Bounds on ground-state correlations in the Hubbard model on the two-leg ladder at n = 1/4

Spin-½ electrons move on an infinite one-dimensional lattice with sites A and B in each cell. Each cell's bonds, with the far end's cell offset in brackets, are of two types:
  α (legs): A–A(1), B–B(1)
  β (rungs): A–B
Each site has three bonds.

  H = −Σ_bonds t T_ij + Σ_sites U d_i,

with T_ij = Σ_σ (c†_iσ c_jσ + h.c.), n_i = n_i↑ + n_i↓ and d_i = n_i↑ n_i↓. Here t = 1 and U = 8. There are n = 1/4 electrons per site, or 1/2 per cell, and e is the ground-state energy per site. What can be proved about ⟨d(A0)⟩ and ⟨T(A0,A1)⟩ and about other local means, in any ground state averaged over the translations and point symmetries of H? Sites are named by position, so B1 is site B of cell 1.

Bounds and proved ranges are rounded outwards (lower ends down, upper ends up), and a tiny safety margin can shift even round values. Percentages and ratios come from the printed numbers.

Averaging also over spin rotations changes none of the means bounded here. The state's expectation values (moments) have the given density, and obey four more kinds of constraint. Minimizing and maximizing a mean over all symmetric moments that do so is a semidefinite program, whose dual certifies the range.

Positivity: ⟨O†O⟩ ≥ 0 for every O on one bond, and for all linear combinations of the following. Operators are taken from windows: those of radius 0 to 3, counted in bonds, around the sites A0 B0 A1 hold 3, 7, 11 and 15 sites. The largest supplies c_i; b_i. That of radius 1 supplies S_i; {n_i, n_i²}; c_i c_i; c†_i c_j; c_i c_j; ñ_i c_j; S_i c_j; c†_i c_j c_j; S_i S_j. Here a pair i, j is a bond; ñ_i = n_i − 1; b_iσ = (2n_i,−σ − 1)c_iσ; S is the spin. Adjoints and all spin components are included. Positivity is also imposed for all O on the sites A0 B0 A1 B1. These involve 774 moments and give e ≥ −0.6702.

Energy: a ground state lies below every trial state. Uncorrelated sites, filled at random so as to minimize just the on-site terms, have energy 0. A Hartree–Fock state in a quadrupled cell (local spins up to 0.09, hardly any net spin) gives e ≤ −0.5904. Matrix-product states of bond dimension 16, 40 and 100 give e ≤ −0.6447, −0.6474 and −0.6479. So the moments' energy is held below −0.6479.

Stationarity: ⟨[H, O]⟩ = 0 for every number-conserving O. A search among O of low degree gave 13 independent equations with no new moments, raising the bound to −0.6700. Examples follow. We write P_ij = c†_i↑ c†_i↓ c_j↓ c_j↑ + h.c., X_ij = Σ_σ (c†_iσ c_jσ + h.c.) n_i,−σ, Y_ij = Σ_σ (c†_iσ c_jσ + h.c.)(n_i,−σ − n_j,−σ)², S_ij = ½ c†_i σ c_j + h.c. (σ being the Pauli matrices) and R_kij = c†_k↑ c†_k↓ (c_i↓ c_j↑ + c_j↓ c_i↑) + h.c.
O = Σ_σ n_i,−σ c†_iσ c_jσ − h.c., with i = B0, j = A0, gives after merging equivalent terms
  4⟨d(A0)⟩ − ⟨n(A0) n(B0)⟩ + 4⟨S(A0)·S(B0)⟩ + 2⟨P(A0,B0)⟩ + 4⟨Y(A0,B0)⟩ + 2⟨X(A0,B1)⟩ − ⟨n(B0) T(A0,B1)⟩ + 4⟨S(B0)·S(A0,B1)⟩ + 2⟨R(B0,A0,B1)⟩ = 0.
From the best trial state's unrounded means these terms are about 0.01, −0.03, −0.08, 0.01, 0.19, 0.05, −0.05, −0.15 and 0.05, which cancel to two decimals. Without stationarity, the moments found at the lowest and highest ⟨d(A0)⟩ make it −0.12 and 0.22.
O = Σ_σ n_i,−σ c†_iσ c_jσ − h.c., with i = A2, j = A1, gives after merging equivalent terms
  4⟨d(A1)⟩ − ⟨n(A1) n(A2)⟩ + 4⟨S(A1)·S(A2)⟩ + 2⟨P(A1,A2)⟩ + 4⟨Y(A1,A2)⟩ + ⟨X(A1,B2)⟩ + ⟨X(A0,A2)⟩ − 0.5⟨n(A2) T(A1,B2)⟩ + 2⟨S(A2)·S(A1,B2)⟩ + ⟨R(A2,A1,B2)⟩ − 0.5⟨n(A2) T(A1,A3)⟩ + 2⟨S(A2)·S(A1,A3)⟩ + ⟨R(A2,A1,A3)⟩ = 0.
From the best trial state's unrounded means these terms are about 0.01, −0.03, −0.07, 0.01, 0.17, 0.02, 0.02, −0.02, −0.07, 0.02, −0.01, −0.07 and 0.02, which cancel to two decimals. Without stationarity, the moments found at the lowest and highest ⟨d(A0)⟩ make it −0.10 and 0.20.

Stability: the state is a ground state of H − μN for some chemical potential μ, so ⟨O†[H − μN, O]⟩ ≥ 0. This is imposed for linear combinations of one-site operators from the window of radius 1. Since μ is unknown, they have to conserve N. For Hermitian O it is the sum rule ⟨[O, [H, O]]⟩ ≥ 0:
  O = d(A0) gives ⟨X(A0,B0)⟩ + 2⟨X(A0,A1)⟩ ≥ 0;
  O = n(A0) gives ⟨T(A0,B0)⟩ + 2⟨T(A0,A1)⟩ ≥ 0.

The table has the proved ranges as constraints are added, and then as some are weakened again.
constraints | ⟨d(A0)⟩ | ⟨T(A0,A1)⟩ | seconds
single bonds and energy | 0.0000 to 0.0128 | 0.397 to 0.501 | 0.1
positivity and energy | 0.0000 to 0.0071 | 0.398 to 0.464 | 7
+ stationarity | 0.0003 to 0.0042 | 0.404 to 0.457 | 5
+ stability | 0.0003 to 0.0042 | 0.404 to 0.457 | 5
all four, with the mean-field ceiling −0.5904 | 0.0000 to 0.0091 | 0.340 to 0.475 | 6
no energy ceiling | 0.0000 to 0.1251 | −0.001 to 0.486 | 5
no energy ceiling and no stability | 0.0000 to 0.1251 | −0.486 to 0.486 | 4
For ⟨d(A0)⟩, stationarity narrows the range by 45%. With no ceiling it is 32 times as wide. For ⟨T(A0,A1)⟩, stationarity narrows the range by 20%. With no ceiling it is 9.2 times as wide, and there stability cuts 50% of the range.

With all constraints, the proved ranges are these, beside uncertified values.
mean | bonds apart | proved range | best trial state | mean field
⟨d(A0)⟩ | 0 | 0.0003 to 0.0042 | 0.0025 | 0.0084
⟨T(A0,A1)⟩ | 1 | 0.404 to 0.457 | 0.429 | 0.408
⟨T(A0,B0)⟩ | 1 | 0.410 to 0.498 | 0.478 | 0.500
⟨T(A0,B1)⟩ | 2 | 0.363 to 0.446 | 0.418 | 0.408
⟨T(A0,A2)⟩ | 2 | 0.186 to 0.366 | 0.290 | 0.232
⟨T(A0,A3)⟩ | 3 | −0.065 to 0.233 | 0.134 | 0.090
⟨S(A0)·S(B0)⟩ | 1 | −0.036 to 0.002 | −0.021 | −0.013
⟨S(A0)·S(A1)⟩ | 1 | −0.029 to 0.003 | −0.016 | −0.014
⟨S(A0)·S(A2)⟩ | 2 | −0.060 to 0.043 | −0.013 | −0.012
⟨S(A0)·S(B1)⟩ | 2 | −0.043 to 0.002 | −0.024 | −0.014
⟨n(A0) n(A1)⟩ | 1 | 0.008 to 0.051 | 0.034 | 0.033
⟨n(A0) n(B0)⟩ | 1 | 0.003 to 0.050 | 0.028 | 0.017
⟨n(A0) n(A2)⟩ | 2 | 0.002 to 0.105 | 0.054 | 0.054
⟨n(A0) n(B1)⟩ | 2 | 0.015 to 0.070 | 0.043 | 0.033
⟨P(A0,B0)⟩ | 1 | −0.002 to 0.009 | 0.005 | 0.017
⟨P(A0,A1)⟩ | 1 | −0.003 to 0.008 | 0.004 | 0.013

The sign of the spin correlation is left open for ⟨S(A0)·S(B0)⟩, ⟨S(A0)·S(A1)⟩, ⟨S(A0)·S(A2)⟩ and ⟨S(A0)·S(B1)⟩. The ranges exclude the mean-field value of ⟨d(A0)⟩, ⟨T(A0,B0)⟩, ⟨P(A0,B0)⟩ and ⟨P(A0,A1)⟩. The energy itself is known to 3.4% of the 0.6479 gained over the uncorrelated sites: −0.6700 ≤ e ≤ −0.6479.